Consistent marginals for the spin-5/2 XXZ chain with rhombic anisotropy

Each site n ∈ ℤ has a spin Sₙ of length 5/2 (ħ = 1), and

H = Σₙ [SˣₙSˣₙ₊₁ + SʸₙSʸₙ₊₁ + 2 SᶻₙSᶻₙ₊₁ − 0.5 [(Sˣₙ)² − (Sʸₙ)²]].

Bound the ground-state energy per site, e, by requiring a cluster's density matrix to look translation invariant.

Gaps and percentages come from the printed, rounded numbers, unless stated otherwise.

On S₁S₂S₃, sharing each term equally among its copies gives

K = (1/2) (Sˣ₁Sˣ₂ + Sʸ₁Sʸ₂ + Sˣ₂Sˣ₃ + Sʸ₂Sʸ₃) + Sᶻ₁Sᶻ₂ + Sᶻ₂Sᶻ₃ − (1/6) [(Sˣ₁)² − (Sʸ₁)² + (Sˣ₂)² − (Sʸ₂)² + (Sˣ₃)² − (Sʸ₃)²],

whose translates add up to H. The sectors of K begin at −13.193 for even parity of the number of steps down from all spins up and −13.193 for odd. So e ≥ −13.193 (bounds are verified and rounded outwards). Averaged over translations, the true state has the same reduced density matrix (marginal) on S₁S₂ and S₂S₃, and minimizing ⟨K⟩ under that condition raises the bound to −13.057. To see what matters, each row below requires one more operator to have the same mean on all its copies in the cluster. Each was picked for its gain and simplicity, from up to 13 tried at that step. Any last rows that gained almost nothing are left out.

operator | copies' means in the previous optimal density matrix | e ≥ | part of the full gain so far | lost if only this row is dropped (from unrounded values)
(Sᶻₙ)² | 5.93, 5.81, 5.93 | −13.166 | 20% | 17%
(Sˣₙ)² − (Sʸₙ)² | 1.11, 0.45, 1.11 | −13.062 | 96% | 0.3%
(Sᶻₙ)²(Sˣₙ₊₁)² | 9.969, 10.015 | −13.061 | 97% | 0.7%
(Sˣₙ)²(Sᶻₙ₊₁)² | 10.021, 9.958 | −13.060 | 98% | 0.7%

The multipliers of these conditions add terms that cancel between translates. Rounded, they give the certificate

K′ = 0.5 (Sˣ₁Sˣ₂ + Sʸ₁Sʸ₂) + 0.5 (Sˣ₂Sˣ₃ + Sʸ₂Sʸ₃) + Sᶻ₁Sᶻ₂ + Sᶻ₂Sᶻ₃ − 0.12 [(Sˣ₁)² − (Sʸ₁)²] − 0.26 [(Sˣ₂)² − (Sʸ₂)²] − 0.12 [(Sˣ₃)² − (Sʸ₃)²] + 0.62 (Sᶻ₁)² − 1.24 (Sᶻ₂)² + 0.62 (Sᶻ₃)² − 0.03 (Sᶻ₁)²(Sˣ₂)² + 0.03 (Sᶻ₂)²(Sˣ₃)² + 0.03 (Sˣ₁)²(Sᶻ₂)² − 0.03 (Sˣ₂)²(Sᶻ₃)².

The sectors of K′ begin at −13.060 for even parity and −13.060 for odd. So e ≥ −13.060. The full −13.057 uses all the conditions, in a separate certificate.

Matrix-product states of bond dimension χ give e ≤ −12.997 (χ = 2), −13.013 (χ = 4) and −13.014 (χ = 8 to 32). The best product state found has −12.625, so the correlation energy is about 0.389. The table's three lower bounds impose no condition, equal means for the terms of H, and equal marginals. The gap from the third to −13.014 is given relative to the correlation energy.

cluster | states | no condition | terms of H | marginals | gap | time
S₁S₂ | 36 | −13.667 | −13.667 | −13.667 | 168% | 0.4 s
S₁S₂S₃ | 216 | −13.193 | −13.178 | −13.057 | 11% | 0.4 s

Hence −13.057 ≤ e ≤ −13.014. The lower bound comes from the marginals on S₁S₂S₃, by a separate certificate that is not printed. On S₁S₂S₃, operators outside H close 74% of the gap left at −13.178.

uncertified mean | optimum on 3 spins | trial state
SˣₙSˣₙ₊₁ + SʸₙSʸₙ₊₁ | −1.015 | −0.830
SᶻₙSᶻₙ₊₁ | −5.839 | −5.940
(Sˣₙ)² − (Sʸₙ)² | 0.728 | 0.610
(Sᶻₙ)² | 5.914 | 6.000
(Sᶻₙ)²(Sˣₙ₊₁)² | 9.947 | 9.792
(Sˣₙ)²(Sᶻₙ₊₁)² | 9.947 | 9.792

The optimum has entropy 1.00 bits on S₁S₂S₃ but 1.39 on S₁S₂, a drop that no translation-invariant state can have.

With coefficient g on O = (Sˣₙ)² − (Sʸₙ)², equal marginals within S₁S₂S₃ and freshly optimized trial states with χ ≤ 16 give:

g | e ≥ | e ≤ | product state | gap | ⟨O⟩ at the optimum | in the trial state
−0.25 | −12.921 | −12.900 | −12.531 | 5.7% | 0.373 | 0.300
−0.5 | −13.057 | −13.014 | −12.625 | 11% | 0.728 | 0.610
−0.75 | −13.293 | −13.207 | −12.782 | 20% | 1.189 | 0.943
−1 | −13.673 | −13.490 | −13.004 | 38% | 1.910 | 1.329
−1.5 | −15.172 | −14.820 | −13.991 | 42% | 4.017 | 4.712